Lehmann's and Ritz's bounds from two functions for a well between two plateaus

(a) A particle on the line has H = −d²/dx² + V with V = 4 tanh⁴x + 8 tanh²x + 2 tanh x (ħ²/2m = 1). E₀ < E₁ < … are its levels. Enclose E₀ and E₁ with 2 × 2 matrices.
(b) As in (a), with V = 9 tanh⁴x + 8 tanh²x + 2 tanh x.

Bounds, including those on roots, are rounded outwards (lower ones down, upper ones up). Percentage gaps come from the rounded numbers as printed.

(a) Put t = tanh x ∈ (−1, 1), so that t′ = 1 − t² and V = 4t⁴ + 8t² + 2t, which tends to 10 on the left and 14 on the right.

Let E₂ mean the edge of the continuum if there is no third level. The Rosen–Morse potential V₀ = 221t²/16 + 13t/8 has levels eₙ = 221/16 − (13/4 − n)² − (169/256)/(13/4 − n)² while 13/4 − n > √13/4, and a continuum from 195/16. Since
  V − V₀ + 39/16 = 4t⁴ − 93t²/16 + 3t/8 + 39/16 = 4(t² − 3/4)² + (3/16)(t + 1)² ≥ 0
min–max gives E₂ ≥ 4731/400 − 39/16 = 939/100 > 28/3.

Put K = H − 28/3, and take χ₁ = φ = e^(−x/2) sech²x and χ₂ = tφ. Then Kχ₁ = (4t⁴ + 2t² − 91/12)φ and Kχ₂ = (4t⁵ − 4t³ − t² − 19t/12 + 1)φ. Averaging over the normalized φ², (n + 4)⟨tⁿ⁺¹⟩ = n⟨tⁿ⁻¹⟩ − ⟨tⁿ⟩, so ⟨t⟩ = −1/4, ⟨t²⟩ = 1/4, ⟨t³⟩ = −1/8, ⟨t⁴⟩ = 1/8, ⟨t⁵⟩ = −5/64, ⟨t⁶⟩ = 5/64, ⟨t⁷⟩ = −7/128, ⟨t⁸⟩ = 7/128, ⟨t⁹⟩ = −21/512 and ⟨t¹⁰⟩ = 21/512. Then
  A₁₁ = (χ₁, Kχ₁) = ⟨4t⁴ + 2t² − 91/12⟩ = 1/2 + 1/2 − 91/12 = −79/12
  A₁₂ = (χ₁, Kχ₂) = ⟨4t⁵ − 4t³ − t² − 19t/12 + 1⟩ = −5/16 + 1/2 − 1/4 + 19/48 + 1 = 4/3
  A₂₂ = (χ₂, Kχ₂) = ⟨4t⁶ − 4t⁴ − t³ − 19t²/12 + t⟩ = 5/16 − 1/2 + 1/8 − 19/48 − 1/4 = −17/24
  B₁₁ = (Kχ₁, Kχ₁) = ⟨16t⁸ + 16t⁶ − 170t⁴/3 − 91t²/3 + 8281/144⟩ = 7/8 + 5/4 − 85/12 − 91/12 + 8281/144 = 6475/144
  B₁₂ = (Kχ₁, Kχ₂) = ⟨16t⁹ − 8t⁷ − 4t⁶ − 134t⁵/3 + 2t⁴ + 163t³/6 + 115t²/12 + 1729t/144 − 91/12⟩ = −21/32 + 7/16 − 5/16 + 335/96 + 1/4 − 163/48 + 115/48 − 1729/576 − 91/12 = −4825/576
  B₂₂ = (Kχ₂, Kχ₂) = ⟨16t¹⁰ − 32t⁸ − 8t⁷ + 10t⁶/3 + 16t⁵ + 41t⁴/3 − 29t³/6 + 73t²/144 − 19t/6 + 1⟩ = 21/32 − 7/4 + 7/16 + 25/96 − 5/4 + 41/24 + 29/48 + 73/576 + 19/24 + 1 = 1489/576
and the overlaps are S = [[1, −1/4], [−1/4, 1/4]]. A is negative definite, with determinant 277/96.

Write E = 28/3 − s. Ritz's det(A + sS) = 0 is 18s² − 162s + 277 = 0, with roots of at least 6.7047 and 2.2952. Lehmann's det(B + sA) = 0 is 106368s² − 978032s + 1698275 = 0, with roots of at most 6.8712 and 2.3237. The latter is Ritz's method for 1/K on the vectors Kχ, and gives lower bounds on E₀ and E₁, since K has no third negative level.

So 2.4621 ≤ E₀ ≤ 2.6287 and 7.0096 ≤ E₁ ≤ 7.0382, gaps of 3.7% and 0.63% of the numerical spacing. The uncertified numerical values are 2.48109 and 7.03128.

(b) Put t = tanh x ∈ (−1, 1), so that t′ = 1 − t² and V = 9t⁴ + 8t² + 2t, which tends to 15 on the left and 19 on the right.

The Rosen–Morse potential V₀ = 20t² + 2t has levels eₙ = 20 − (4 − n)² − 1/(4 − n)² while 4 − n > 1, and a continuum from 18. Since
  V − V₀ + 4 = 9t⁴ − 12t² + 4 = 9(t² − 2/3)² ≥ 0
min–max gives E₂ ≥ 63/4 − 4 = 47/4.

Put K = H − 47/4, and take χ₁ = φ = (sech x)^(5/2) and χ₂ = tφ. Then Kχ₁ = (9t⁴ − 3t²/4 + 2t − 37/4)φ and Kχ₂ = (9t⁵ − 31t³/4 + 2t² − 9t/4)φ. Averaging over the normalized φ², (n + 5)⟨tⁿ⁺¹⟩ = n⟨tⁿ⁻¹⟩, so ⟨t⟩ = 0, ⟨t²⟩ = 1/6, ⟨t³⟩ = 0, ⟨t⁴⟩ = 1/16, ⟨t⁵⟩ = 0, ⟨t⁶⟩ = 1/32, ⟨t⁷⟩ = 0, ⟨t⁸⟩ = 7/384, ⟨t⁹⟩ = 0 and ⟨t¹⁰⟩ = 3/256. Then
  A₁₁ = (χ₁, Kχ₁) = ⟨9t⁴ − 3t²/4 + 2t − 37/4⟩ = 9/16 − 1/8 − 37/4 = −141/16
  A₁₂ = (χ₁, Kχ₂) = ⟨9t⁵ − 31t³/4 + 2t² − 9t/4⟩ = 1/3
  A₂₂ = (χ₂, Kχ₂) = ⟨9t⁶ − 31t⁴/4 + 2t³ − 9t²/4⟩ = 9/32 − 31/64 − 3/8 = −37/64
  B₁₁ = (Kχ₁, Kχ₁) = ⟨81t⁸ − 27t⁶/2 + 36t⁵ − 2655t⁴/16 − 3t³ + 143t²/8 − 37t + 1369/16⟩ = 189/128 − 27/64 − 2655/256 + 143/48 + 1369/16 = 60845/768
  B₁₂ = (Kχ₁, Kχ₂) = ⟨81t⁹ − 153t⁷/2 + 36t⁶ − 1563t⁵/16 − 17t⁴ + 619t³/8 − 23t² + 333t/16⟩ = 9/8 − 17/16 − 23/6 = −181/48
  B₂₂ = (Kχ₂, Kχ₂) = ⟨81t¹⁰ − 279t⁸/2 + 36t⁷ + 313t⁶/16 − 31t⁵ + 311t⁴/8 − 9t³ + 81t²/16⟩ = 243/256 − 651/256 + 313/512 + 311/128 + 27/32 = 1173/512
and the overlaps are S = [[1, 0], [0, 1/6]]. A is negative definite, with determinant 45929/9216.

Write E = 47/4 − s. Ritz's det(A + sS) = 0 is 1536s² − 18864s + 45929 = 0, with roots of at least 8.934 and 3.346. Lehmann's det(B + sA) = 0 is 5878912s² − 74881448s + 197339923 = 0, with roots of at most 9.013 and 3.725.

So 2.737 ≤ E₀ ≤ 2.816 and 8.025 ≤ E₁ ≤ 8.404, gaps of 1.5% and 7.0% of the numerical spacing. The uncertified numerical values are 2.7488 and 8.1618.